Delsarte–Yudin bounds for 97 particles on the sphere S⁴ with the inverse-cube repulsion 1/r³

N = 97 classical particles lie on the unit sphere in ℝ⁵, and r is the chord between two. The energy E sums 1/r³ over all 4656 pairs, and E₀ is its minimum.

Bounds are rounded outwards (lower ones down, upper ones up). Gaps come from the printed bounds, and shares of the gap are rounded so that they add up.

With t = x·y = 1 − r²/2, a pair has f(t) = 1/(2 − 2t)^(3/2). The zonal polynomials of S⁴ are P₁ = t, P₂ = (5t² − 1)/4, P₃ = (7t³ − 3t)/4, P₄ = (21t⁴ − 14t² + 1)/8, P₅ = (33t⁵ − 30t³ + 5t)/8, P₆ = (429t⁶ − 495t⁴ + 135t² − 5)/64, … By the addition theorem, each structure factor S_k = 1 + (2/97) Σ_pairs P_k(t) is a sum of squares. For h = Σ c_k P_k,
E = 4704.5 c₀ − 48.5 h(1) + Σ_pairs (f − h) + 48.5 Σ_(k≥1) c_k S_k,
so E₀ ≥ 4704.5 c₀ − 48.5 h(1) if h ≤ f and c₁, c₂, … ≥ 0.

Where should h touch f? The uniform moments are ⟨t^j⟩ = 0, 1/5, 0, 3/35, 0, 1/21, 0, 1/33, … If S₁ to S_m vanished, a particle's 96 partners would have Σ t^j = 97⟨t^j⟩ − 1 = −1, 92/5, −1, 256/35, −1, 76/21, −1, 64/33, … up to j = m. Rule m, the Gauss or Radau quadrature for these sums, puts w partners at each root t of a polynomial. As f's derivatives are nonnegative, its Hermite interpolant there is an h ≤ f. Each has c_k ≥ 0, and proves E₀ ≥ 48.5 Σ w f. The last column is the rule's own 1 + Σ w P_(m+1)(t), which no real configuration can make negative. All entries are calculated from the unrounded t and w.
m | polynomial | t (w) | f(t) | lower bound | S_(m+1)
1 | 96t + 1 | −0.010 (96) | 0.3481 | 1620 | −23
2 | (t + 1)(475t − 87) | −1 (15.71), 0.183 (80.29) | 0.1250, 0.4789 | 1960 | −25
3 | 455t² + 20t − 87 | −0.460 (46.73), 0.416 (49.27) | 0.2005, 0.7919 | 2346 | −9.8
4 | (t + 1)(609t² − 134t − 87) | −1 (4.55), −0.284 (53.99), 0.504 (37.46) | 0.1250, 0.2431, 1.011 | 2501 | −10
5 | 539t³ + 70t² − 211t − 10 | −0.672 (20.69), −0.047 (49.46), 0.589 (25.85) | 0.1636, 0.3301, 1.340 | 2636.1 | −4.3
6 | (t + 1)(1407t³ − 189t² − 469t + 27) | −1 (1.66), −0.544 (28.06), 0.057 (44.77), 0.621 (21.52) | 0.1250, 0.1843, 0.3860, 1.516 | 2681.6 | −3.2
7 | 987t⁴ + 420t³ − 518t² − 140t + 27 | −0.806 (8.06), −0.393 (30.24), 0.135 (38.63), 0.639 (19.06) | 0.1457, 0.2150, 0.4395, 1.628 | 2701.2 | 0.83
At m = 8 the rule needs w = −2.0 at t = −1. Rule 7 has S₉ = 5.6, S₁₀ = 1.4, S₁₁ = −2.8, S₁₂ = 1.1, S₁₃ = 1.6.

For an explicit h of degree 5, round the nodes to −0.7, −0.7, 0, 0, 0.6, 0.6 (doubled where h is tangent). Calculated unrounded and shown to 4 decimals, f's divided differences are
order 0: 0.1595, 0.1595, 0.3536, 0.3536, 1.3975, 1.3975
order 1: 0.1407, 0.2772, 0.5303, 1.74, 5.2408
order 2: 0.195, 0.3616, 2.0161, 5.8347
order 3: 0.2381, 1.2727, 6.3643
order 4: 0.7959, 3.9166
order 5: 2.4006
h = 0.1595 + 0.1407(t + 0.7) + 0.195(t + 0.7)² + 0.2381(t + 0.7)²t + 0.7959(t + 0.7)²t² + 2.4006(t + 0.7)²t²(t − 0.6)
= 0.3536 + 0.5303t + 0.2124t² + 0.5121t³ + 2.7163t⁴ + 2.4006t⁵
= 0.6289 + 1.3214 P₁ + 1.6187 P₂ + 1.5397 P₃ + 1.0348 P₄ + 0.582 P₅.
Here f − h = (t + 0.7)²t²(t − 0.6)² f⁽⁶⁾(ξ)/720 ≥ 0, h(1) = 6.73 and E₀ ≥ 2632.

Rule 7 violates S₁₁ ≥ 0. Linear programs go further, with h ≤ f proved in interval arithmetic.
degree | k > 7 held at S_k ≈ 0 | nearest shells t (w) with w ≥ 0.01, uncertified | lower bound | next S_k ≤ −0.002 (k ≤ 24) | seconds
11 | 11 | −0.235 (21.34), 0.169 (33.9), 0.643 (18.43) | 2704.4 | S₁₂ = −0.96 | 0.07
12 | 11, 12 | −0.164 (18.41), 0.179 (31.8), 0.643 (18.34) | 2704.7 | S₁₃ = −0.50 | 0.07
13 | 11, 12, 13 | −0.066 (15.96), 0.197 (28.07), 0.644 (18.18) | 2705.3 | – | 0.08

The best of 1000 numerical descents has, numerically, 49 kinds of site, with t from −0.986 to 0.719. Its verified energy gives 2705.3 ≤ E₀ ≤ 2718.2. Random positions average 4656, so the correlation energy (the amount that the upper bound saves) is 1938. Relative to the correlation energy, the gap is 57% at degree 1, 39% at 2, 19% at 3, 11% at 4, 4.2% at 5, 1.9% at 6, 0.88% at 7, 0.71% at 11, 0.70% at 12 and 0.67% at 13.

Of the remaining gap of 12.9, Σ (f − h) supplies 48.6% (all shares are uncertified, and from unrounded values). Here the trial's pairs are assigned to the relaxed optimum's nearest shell in t:
r | partners, relaxed | partners, trial | share of gap
0.844 | 18.2 | 18.66 | 37.2%
1.268 | 28.1 | 27.4 | 3.8%
1.460 | 16.0 | 16.99 | 0.2%
1.650 | 15.8 | 13.28 | 0.1%
1.762 | 12.7 | 14.23 | 0.3%
1.921 | 5.28 | 5.44 | 7.0%
The S_k supply 51.4%, with 14.7% from those that the next table leaves out. Forbidding P_k at degree 13 adds the last column to the relative gap. A 0 means zero within the solvers' tolerance.
k | c_k | relaxed S_k | trial S_k | share of gap | loss
1 | 1.46 | 0 | 1.3×10⁻⁶ | under 0.1% | 94%
2 | 1.96 | 0 | 0.00088 | 0.6% | 50%
5 | 1.17 | 0 | 0.011 | 4.8% | 9.3%
6 | 0.595 | 0 | 0.038 | 8.5% | 3.1%
7 | 0.226 | 0 | 0.18 | 15.1% | 0.86%
8 | 0 | 1.7 | 2.1 | 0% | 0
9 | 0 | 4.1 | 2.9 | 0% | 0
10 | 0 | 0.90 | 0.92 | 0% | 0
11 | 0.0591 | 0 | 0.35 | 7.7% | 0.21%

No slack term can exceed the gap, so a ground state has every r ≥ 0.36 (by interval bounds on the last f − h; the trial's least is 0.749) and S₁ ≤ 12.9/(48.5c₁) ≤ 0.19, or |Σx| ≤ 4.3.